Choosing moments to bound the energy of an acyclic C₁₁H₁₃ anion in the Pariser–Parr–Pople model

The neutral parent is C₁₁H₁₃, with the SMILES [CH2]C(C=C)=CC(=C)C=CC=C. Its 11 carbons, numbered in that order, have one π orbital each, and the 10 bonds are 1–2–3–4, 5–6–7, 8–9–10–11, 2–5 and 6–8. The Hamiltonian is H = −t Σ hᵢⱼ + U Σ nᵢ↑nᵢ↓ + Σ Vᵢⱼ(nᵢ − 1)(nⱼ − 1), where hᵢⱼ = Σσ (c†ᵢσ cⱼσ + h.c.) hops along a bond. Here t = 2.4 eV and U = 8 eV. The geometry is idealized as flat, with bonds of 1.4 Å and 120° angles; 5–2–3–4, 3–2–5–6, 2–5–6–8, 5–6–8–9, 6–8–9–10 and 8–9–10–11 are trans. The last sum has each pair of atoms once. At r Å apart, Vᵢⱼ is the screened form U/(2√(1 + 0.6117r²)) rounded to 0.01 eV, which at the shortest distances gives 2.70 eV at 1.40 Å, 1.87 eV at 2.42 Å and 1.66 eV at 2.80 Å.

E₀ is the lowest energy of this finite lattice model with 12 π electrons. Which of 12 families of constraints raise a lower bound on it most cheaply?

Bounds are rounded outwards (lower ones down, upper ones up), and in the table of candidates, shares between 1.5% and 2% are rounded down. Unless stated otherwise, gaps and percentages come from the printed numbers.

The Hückel levels are ±5.029, ±4.157, ±3.254, ±1.770, ±1.145 and 0 eV, so 12 free electrons close a shell below a gap of 1.145 eV, at a total of −30.71 eV. With the interaction, the best determinant found, which breaks spin symmetry with |n↑ − n↓| up to 0.71, gives E₀ ≤ −10.898 eV, and a Lanczos vector of spin 0 over 213,444 determinants gives E₀ ≤ −13.105 eV. Their difference, 2.207 eV, serves as the correlation energy.

A ground state makes the matrix ⟨A†B⟩ positive semidefinite for A, B in any list of operators, and has ⟨A†(Σnᵢ − 12)⟩ = 0, so the least ⟨H⟩ under these conditions is a lower bound. The first list has 1, cᵢσ, nᵢ, nᵢ↑nᵢ↓, cᵢ↑cᵢ↓, the spins Sᵢ and their adjoints. Averaging over spin rotations leaves 407 unknown moments, and the bound is −23.016 eV. No state has the optimal moments found. They make atom 8 empty, single and double with probabilities p₀ = 0.000, p₁ = 0.997 and p₂ = 0.003, for which Cauchy–Schwarz limits √(⟨h₆₈⟩² + ⟨h₈₉⟩²) to √(8p₁)(√p₀ + √p₂) = 0.15, yet they have √(0.877² + 1.599²) = 1.82.

At atom 2 the equations of motion are
  [c₂↑, H] = −2.4c₁↑ − 2.4c₃↑ − 2.4c₅↑ + 8n₂↓c₂↑ + φc₂↑,
  [n₂↓c₂↑, H] = 8n₂↓c₂↑ + φn₂↓c₂↑ − 2.4(n₂↓c₁↑ − S⁻₂c₁↓ + c†₁↓c₂↑c₂↓) − 2.4(n₂↓c₃↑ − S⁻₂c₃↓ + c†₃↓c₂↑c₂↓) − 2.4(n₂↓c₅↑ − S⁻₂c₅↓ + c†₅↓c₂↑c₂↓),
where φ = 2.7(n₁ − 1) + 2.7(n₃ − 1) + 2.7(n₅ − 1) + 1.87(n₄ − 1) + … is the potential of the other atoms.
They suggest some of these 12 candidates, each taken together with adjoints, spin-rotated images and i ↔ j:
- Hubbard operators: nᵢ↓cᵢ↑ on the 11 atoms
- bond hops: c†ᵢσ cⱼσ′ on the 10 bonds
- bond pairs: cᵢσ cⱼσ′ on the 10 bonds
- spin-dressed electrons: Sᶻᵢcⱼ↑ + S⁻ᵢcⱼ↓ on the 10 bonds
- charge-dressed electrons: nᵢcⱼ↑ on the 10 bonds
- pair-dressed holes: c†ⱼ↓cᵢ↑cᵢ↓ on the 10 bonds
- spin-3/2 operators: S⁺ᵢcⱼ↓ on the 10 bonds
- assisted hops: Σσ (nᵢ,−σ − ½)c†ᵢσ cⱼσ on the 10 bonds
- distant spin dressings: Sᶻᵢcₖ↑ + S⁻ᵢcₖ↓ on the 11 pairs i, k two bonds apart
- distant charge dressings: nᵢcₖ↑ on the 11 pairs i, k two bonds apart
- two-site density matrices: ρ ⪰ 0 on the 10 bonds
- three-site density matrices: ρ ⪰ 0 on the 11 connected triples

Each round tries every candidate left. The table gives the share of the remaining gap that it closes, and in brackets the moments that it adds. Of those that close at least 2% and a third of the round's largest share, the best per added moment is kept. A row ends when its family is kept. We stop after six rounds. Figures for sets whose bounds aren't printed use unrounded values.

candidate | round 1 | round 2 | round 3 | round 4 | round 5 | round 6
Hubbard operators | 72% (165) | 61% (135)
bond hops | 78% (459) | 66% (439) | 32% (439)
bond pairs | 43% (200) | 17% (180) | 0% (180) | 6% (158) | 7% (158) | 1.8% (136)
spin-dressed electrons | 0% (379) | 40% (349) | 31% (529) | 40% (496)
charge-dressed electrons | 44% (379) | 20% (349) | 19% (529) | 9% (496) | 13% (779) | 11% (680)
pair-dressed holes | 48% (358) | 23% (338) | 6% (518) | 8% (496) | 17% (779) | 14% (680)
spin-3/2 operators | 0% (233) | 2% (213) | 0% (213) | 0.1% (180) | 2% (136) | 0% (136)
assisted hops | 43% (783) | 21% (753) | 6% (742) | 18% (1025) | 15% (992) | 15% (816)
distant spin dressings | 0% (436) | 5% (436) | 23% (589) | 27% (547) | 28% (879) | 21% (857)
distant charge dressings | 1% (432) | 1% (432) | 10% (585) | 5% (543) | 4% (913) | 4% (847)
two-site density matrices | 40% (30)
three-site density matrices | 71% (811) | 52% (781) | 34% (748) | 33% (649) | 36% (561)

round | added | moments | largest block | seconds for the kept set | E₀ ≥ | gap/correlation energy
1 | two-site density matrices | 437 | 22 | 0.4 | −19.083 | 271%
2 | Hubbard operators | 572 | 22 | 0.5 | −15.420 | 105%
3 | bond hops | 1011 | 42 | 1.8 | −14.677 | 71%
4 | spin-dressed electrons | 1507 | 42 | 3.2 | −14.047 | 43%
5 | three-site density matrices | 2068 | 42 | 5.7 | −13.705 | 27%
6 | distant spin dressings | 2925 | 64 | 17 | −13.580 | 22%

The spin-dressed electrons work together with the two-site density matrices: they raise the bound by under 0.001 eV in round 1, but by 2.386 eV in round 2. Once the Hubbard operators are in, the gain from bond hops falls from 3.939 eV to 0.743 eV. Leaving one family out of the final set multiplies its gap by 1.00 (two-site density matrices), 1.40 (Hubbard operators), 1.87 (bond hops), 1.83 (spin-dressed electrons), 1.43 (three-site density matrices) and 1.26 (distant spin dressings).

Here are some uncertified moments of the optima found, beside the trial state's. Spin correlations are left out where the energy needn't fix them yet.

moment | round 1 | round 2 | round 6 | trial state
⟨n₁⟩ | 1.236 | 1.098 | 1.160 | 1.192
⟨n₂⟩ | 1.081 | 1.097 | 1.087 | 1.084
⟨n₃⟩ | 1.000 | 1.031 | 1.014 | 1.000
⟨n₄⟩ | 1.055 | 1.079 | 1.076 | 1.068
⟨n₅⟩ | 1.202 | 1.127 | 1.177 | 1.262
⟨n₁↑n₁↓⟩ | 0.252 | 0.144 | 0.217 | 0.251
⟨n₂↑n₂↓⟩ | 0.138 | 0.245 | 0.236 | 0.240
⟨n₃↑n₃↓⟩ | 0.110 | 0.174 | 0.166 | 0.157
⟨n₄↑n₄↓⟩ | 0.138 | 0.165 | 0.175 | 0.172
⟨n₅↑n₅↓⟩ | 0.213 | 0.196 | 0.261 | 0.343
⟨h₁₂⟩ | 1.117 | 1.263 | 1.242 | 1.292
⟨h₂₃⟩ | 1.200 | 0.884 | 0.805 | 0.738
⟨h₂₅⟩ | 1.070 | 1.048 | 1.045 | 1.050
⟨h₃₄⟩ | 1.577 | 1.558 | 1.589 | 1.631
⟨h₅₆⟩ | 1.073 | 1.019 | 1.024 | 1.037
⟨S₁·S₂⟩ | – | – | −0.255 | −0.268
⟨S₂·S₃⟩ | – | – | −0.100 | −0.082
⟨S₂·S₅⟩ | – | – | −0.164 | −0.142
⟨S₃·S₄⟩ | – | – | −0.448 | −0.468

The mean occupations per one-electron orbital, each rounded on its own, are:

level | round 1 | round 2 | round 6 | trial state
−5.029 | 1.987 | 1.978 | 1.958 | 1.961
−4.157 | 1.972 | 1.978 | 1.947 | 1.942
−3.254 | 1.921 | 1.981 | 1.933 | 1.931
−1.770 | 1.966 | 1.873 | 1.872 | 1.873
−1.145 | 1.945 | 1.811 | 1.841 | 1.817
0.000 | 1.931 | 1.351 | 1.573 | 1.816
1.145 | 0.173 | 0.625 | 0.434 | 0.260
1.770 | 0.043 | 0.271 | 0.215 | 0.166
3.254 | 0.036 | 0.067 | 0.099 | 0.105
4.157 | 0.016 | 0.038 | 0.068 | 0.071
5.029 | 0.011 | 0.027 | 0.060 | 0.058

With the multipliers checked in interval arithmetic, the families kept give −13.580 ≤ E₀ ≤ −13.105 eV. For the plain Hubbard model on the same graph, in units of t, here is the bracket with the first list and Hubbard operators, and the share of it that one more family closes.

model | Hubbard, U = 1t | Hubbard, U = 2t | Hubbard, U = 4t
E₀ ≤ | −9.706 | −7.078 | −2.905
E₀ ≥ | −9.920 | −7.678 | −4.075
bond hops | 11% | 12% | 9%
bond pairs | 0% | 0% | 0%
spin-dressed electrons | 61% | 57% | 52%
charge-dressed electrons | 29% | 19% | 16%
pair-dressed holes | 16% | 9% | 6%
spin-3/2 operators | 0% | 0% | 0%
assisted hops | 1% | 2% | 5%
distant spin dressings | 52% | 42% | 35%
distant charge dressings | 19% | 12% | 8%
two-site density matrices | 6% | 6% | 12%
three-site density matrices | 41% | 45% | 52%